Casimir inequalities for a spin-(5/2, ½) Heisenberg strip with two sites, one triangle and one square per cell

Each cell n ∈ ℤ has spins aₙ and bₙ of lengths 5/2 and ½ (ħ = 1), and

H = Σₙ [aₙ·bₙ + bₙ·aₙ₊₂ + aₙ·aₙ₊₁ + bₙ·bₙ₊₂].

Bound the ground-state energy per cell, e, in exact rationals by adding angular momenta.

Bounds and percentage ranges are rounded outwards (lower ends down, upper ends up), but a fraction's decimal after ≈ is rounded to the nearest. The gap and percentages come from the printed bounds.

Averaged over n, let x = ⟨aₙ·bₙ + bₙ·aₙ₊₂⟩/2, y = ⟨aₙ·aₙ₊₁⟩ and z = ⟨bₙ·bₙ₊₂⟩, so that e = 2x + y + z. A block here is two groups of spins, with one coupling inside each and one between them. The pairs in a group of total length A add up to [A(A + 1) − Σs(s + 1)]/2, and groups of lengths A ≥ B have a scalar product in [−B(A + 1), AB]. A block's lowest level, averaged over its images under the lattice's symmetries, is a linear inequality on the means, and a linear program combines these.

Single bonds give x ≥ −7/4, y ≥ −35/4 and z ≥ −3/4, so e ≥ −7/2 − 35/4 − 3/4 = −13.

Blocks of three spins:
- b₁·(a₁ + a₃) ≥ −½×(5 + 1), so x ≥ −3/2 (the last optimum had −7/4).
- With b₁ + b₃ of length 0 or 1, 2 a₃·(b₁ + b₃) + 7 b₁·b₃ is at least 0 − 21/4 = −21/4 or −7 + 7/4 = −21/4, so 4x + 7z ≥ −21/4 (was −49/4).
- a₂·(a₁ + a₃) ≥ −5/2×(5 + 1), so y ≥ −15/2 (was −35/4).
Then e = (10/7)x + (1/7)(4x + 7z) + y ≥ −15/7 − 3/4 − 15/2 = −291/28 ≈ −10.3929. An optimal point is x = −3/2, y = −15/2, z = 3/28.

Blocks of four spins:
- a₂·(a₁ + b₂ + a₃) ≥ −5/2×(11/2 + 1), so x + 2y ≥ −65/4 (was −33/2).
Then e = (13/14)x + (1/2)(x + 2y) + (1/7)(4x + 7z) ≥ −39/28 − 65/8 − 3/4 = −575/56 ≈ −10.2679. An optimal point is x = −3/2, y = −59/8, z = 3/28.

Blocks of five spins:
- a₃·(b₁ + a₂ + b₃ + a₄) ≥ −5/2×(6 + 1), so x + y ≥ −35/4 (was −71/8).
Then e = (3/7)x + (x + y) + (1/7)(4x + 7z) ≥ −9/14 − 35/4 − 3/4 = −71/7 ≈ −10.1429. An optimal point is x = −3/2, y = −29/4, z = 3/28. Such blocks of six gain nothing in x, y and z alone.

Bring in the uncoupled p = ⟨bₙ·aₙ₊₁⟩, q = ⟨aₙ·bₙ₊₁ + bₙ·aₙ₊₃⟩/2 and r = ⟨aₙ·aₙ₊₂⟩, which must cancel in the end:
- With b₁ + a₂ + b₃ + a₄ of length 0, 1, 2, 3, 4, 5 or 6, 12 a₃·(b₁ + a₂ + b₃ + a₄) + 5 (b₁·a₂ + b₁·b₃ + b₁·a₄ + a₂·b₃ + a₂·a₄ + b₃·a₄) is at least −95/2, −169/2, −233/2, −275/2, −295/2, −305/2 or −305/2, so 24x + 24y + 5z + 10p + 10q + 5r ≥ −305/2.
- With b₁ + b₃ of length 0 or 1, −2 a₂·(b₁ + b₃) + 5 b₁·b₃ is at least 0 − 15/4 = −15/4 or −5 + 5/4 = −15/4, so 5z − 2p − 2q ≥ −15/4.
- a₁·a₃ ≤ 5/2×5/2, so r ≤ 25/4.
Then e = x + (1/5)(x + y) + (1/30)(24x + 24y + 5z + 10p + 10q + 5r) + (1/6)(5z − 2p − 2q) − (1/6)r ≥ −3/2 − 7/4 − 61/12 − 5/8 − 25/24 = −10. An optimal point is x = −3/2, y = −29/4, z = 1/4, p = 5/4, q = 5/4, r = 25/4.

All two-group blocks of up to six among nine consecutive spins (ordered a₁, b₁, a₂, …), with 13 unknowns, stay at −10. The uncoupled p, q and r were picked with hindsight, by trying subsets of the means in this program's certificate.

From above, take products of blocks in which two groups at full length are coupled to their least total spin. The projection theorem gives the moments, and a bond between blocks has their product. Periods of 1, 2, 3 and 4 cells were searched.
- Single spins, repeated every two cells: point a₁, b₂ up and b₁, a₂ down. Then x = −5/4, y = −25/4 and z = 1/4, so e ≤ −17/2 = −8.5.
- Pairs: nothing lower was found.
- Up to four spins, repeated every four cells: couple a₂ + a₄ (spin 5) with b₂ to total spin 9/2, pointing down, so that, for example, ⟨a₂·b₂⟩ = −3/2, ⟨aᶻ₂⟩ = −27/11 and ⟨bᶻ₂⟩ = 9/22; likewise a₃ + a₅ with b₃, pointing up; point b₄ up and b₁ down. Then x = (−4×27/22 − 4×3/2)/8 = −15/11, y = −729/121 and z = 9/44, so e ≤ −4137/484 ≈ −8.5475.

Numerically, locally translation-invariant density matrices on 7 spins certify e ≥ −9.981 (1 s for the best cluster tried), and a matrix-product state of bond dimension 32 certifies e ≤ −9.632 (2 s). The gap between the rational bounds −10 and −4137/484 is 1.45, about 15% of |e| ≈ 9.632. By the numerical bounds, the rational lower bound's own error is 1 to 26% of that gap.

The matrix-product state has x = −1.435, y = −6.988, z = 0.225, p = 1.238, q = 1.120 and r = 5.646 (uncertified). Its excess over −10, which includes its own error, is the sum of each inequality's slack times its multiplier:

inequality | slack | multiplier | product
x ≥ −3/2 | 0.065 | 1 | 0.065
x + y ≥ −35/4 | 0.327 | 1/5 | 0.065
24x + 24y + 5z + 10p + 10q + 5r ≥ −305/2 | 3.283 | 1/30 | 0.109
5z − 2p − 2q ≥ −15/4 | 0.159 | 1/6 | 0.027
r ≤ 25/4 | 0.604 | 1/6 | 0.101

These products, from the rounded means, add up to 0.367.

With coupling J on the z bonds, e = 2x + y + Jz. Keep to coupled pairs. Other blocks then matter too:
- b₃·(b₁ + b₅) ≥ −½×(1 + 1), so z ≥ −1/2.

J | optimal x, y, z | e ≥
0 to 7/4 | −3/2, −29/4, 3/28 | −41/4 + (3/28)J
7/4 to 7/2 | −5/4, −15/2, −1/28 | −10 − (1/28)J
7/2 to 4 | −7/16, −15/2, −1/2 | −67/8 − (1/2)J